Exact dimer ground states of a spin-½ chain with two dimers and a lone spin per cell

Each cell n ∈ ℤ has spins aₙ, bₙ, cₙ, dₙ and fₙ of length ½ (ħ = 1), in that order. With Tₙ = aₙ + bₙ and Uₙ = cₙ + dₙ,

H = D + λV, D = Σₙ [0.5 Tₙ² + 0.5 Uₙ²], V = Σₙ [dₙ·Tₙ₊₁ − cₙ·Tₙ − fₙ·Uₙ₊₁ + aₙ₊₁·Uₙ].

Singlets on these dimers have energy 0. Bracket the range −λ₋ ≤ λ ≤ λ₊ in which no state is lower.

Bounds are rounded outwards (lower ones down, upper ones up), but values after ≈ are rounded to the nearest. Percentages come from the printed bounds.

If C is a spin, or a sum of spins, outside a dimer of total spin T, and has length at most ℓ, then −r T²/2 ≤ C·T ≤ ℓ T²/2, with r = 1 for ℓ = ½ and ℓ + 1 otherwise, the triplet being the worst case. H ≥ 0 as long as each dimer's term in D pays for its terms in λV.

For λ > 0, the terms of V, grouped by dimer, obey dₙ₋₁·Tₙ − cₙ·Tₙ ≥ −(1 + 1/2) Tₙ²/2 and aₙ₊₁·Uₙ − fₙ₋₁·Uₙ ≥ −(1 + 1/2) Uₙ²/2, so λ₊ ≥ 2/3. H is also the sum of the translates of

0.5 T₂² + 0.5 U₂² + λ[d₁·T₂ − c₂·T₂ − f₁·U₂ + a₃·U₂],

which on d₁…a₃ first turns negative at |λ| = 0.7071 for total spin 0, 0.7071 for 1, 0.7071 for 2 and 1.3661 for 3 (and no sooner for any other), so λ₊ ≥ 0.707.

Any state with ⟨λV⟩ < 0 wins once |λ| > ⟨D⟩/|⟨V⟩|. Trial states that gained little or nothing are left out. As a product state that repeats every cell, couple d₁ with a₂ to a singlet, so that ⟨d₁·a₂⟩ = −3/4; point b₁, c₁, f₁ up. Per cell this has ⟨D⟩ = 3/2 and ⟨V⟩ = −2, so λ₊ ≤ 3/4. Matrix-product states of bond dimension χ give λ₊ ≤ 1.8100/2.5094 ≤ 0.7213 (χ = 4), 1.6989/2.3907 ≤ 0.7107 (χ = 8) and 1.6505/2.3252 ≤ 0.7099 (χ = 16). Sharing each term among its copies in a cluster, equally or optimally, gives these lower bounds on λ₊:

best cluster tried of each length | equal shares | optimized | short of 0.7099 by | time
c₁…d₂ | 0.640 | 0.686 | 3.4% | 0.02 s
d₁…a₃ | 0.7071 | 0.7071 | 0.39% | 0.02 s
d₁…b₃ | 0.642 | 0.7083 | 0.23% | 0.04 s
d₁…c₃ | 0.7071 | 0.7084 | 0.21% | 0.1 s
c₁…c₃ | 0.602 | 0.7084 | 0.21% | 0.6 s
c₁…d₃ | 0.606 | 0.7084 | 0.21% | 3 s

So 0.7084 ≤ λ₊ ≤ 0.7099. The lower bound comes from the row d₁…c₃, and the upper from the state with χ = 16, by separate certificates that are not printed.

For λ < 0, the terms of −V, grouped by dimer, obey cₙ·Tₙ − dₙ₋₁·Tₙ ≥ −(1 + 1/2) Tₙ²/2 and fₙ₋₁·Uₙ − aₙ₊₁·Uₙ ≥ −(1 + 1/2) Uₙ²/2, so λ₋ ≥ 2/3. H is also the sum of the translates of

0.32 T₂² + 0.18 T₃² + 0.5 U₂² + λ[d₂·T₃ − c₂·T₂ − f₁·U₂ + a₃·U₂],

which on f₁…b₃ first turns negative at |λ| = 0.7107 for total spin 0, 0.7107 for 1, 0.7108 for 2 and 0.9316 for 3 (and no sooner for any other), so λ₋ ≥ 0.71.

As a product state that repeats every two cells, couple b₁ with c₁ to a singlet, so that ⟨b₁·c₁⟩ = −3/4; likewise f₁ with c₂; likewise a₂ with b₂; likewise f₂ with d₃; point a₁, d₂ up. Per cell this has ⟨D⟩ = 9/8 and ⟨V⟩ = 11/8, so λ₋ ≤ 9/11 ≈ 0.8182. The best state of a finite run, with singlets and unpolarized lone spins elsewhere, gives λ₋ ≤ 0.7668 on f₁…d₃ (total spin 1). Matrix-product states give λ₋ ≤ 1.5829/2.1280 ≤ 0.7439 (χ = 8), 1.5035/2.0413 ≤ 0.7366 (χ = 16) and 1.4882/2.0238 ≤ 0.7354 (χ = 32). Clusters give these lower bounds on λ₋:

best cluster tried of each length | equal shares | optimized | short of 0.7354 by | time
c₁…d₂ | 0.4999 | 0.684 | 7.0% | 0.02 s
f₁…b₃ | 0.656 | 0.710 | 3.5% | 0.03 s
d₁…b₃ | 0.588 | 0.7189 | 2.2% | 0.05 s
d₁…c₃ | 0.707 | 0.722 | 1.8% | 0.1 s
c₁…c₃ | 0.458 | 0.722 | 1.8% | 0.5 s
c₁…d₃ | 0.561 | 0.722 | 1.8% | 3 s

So 0.722 ≤ λ₋ ≤ 0.7354. The lower bound comes from the row d₁…c₃, and the upper from the state with χ = 32, by separate certificates that are not printed.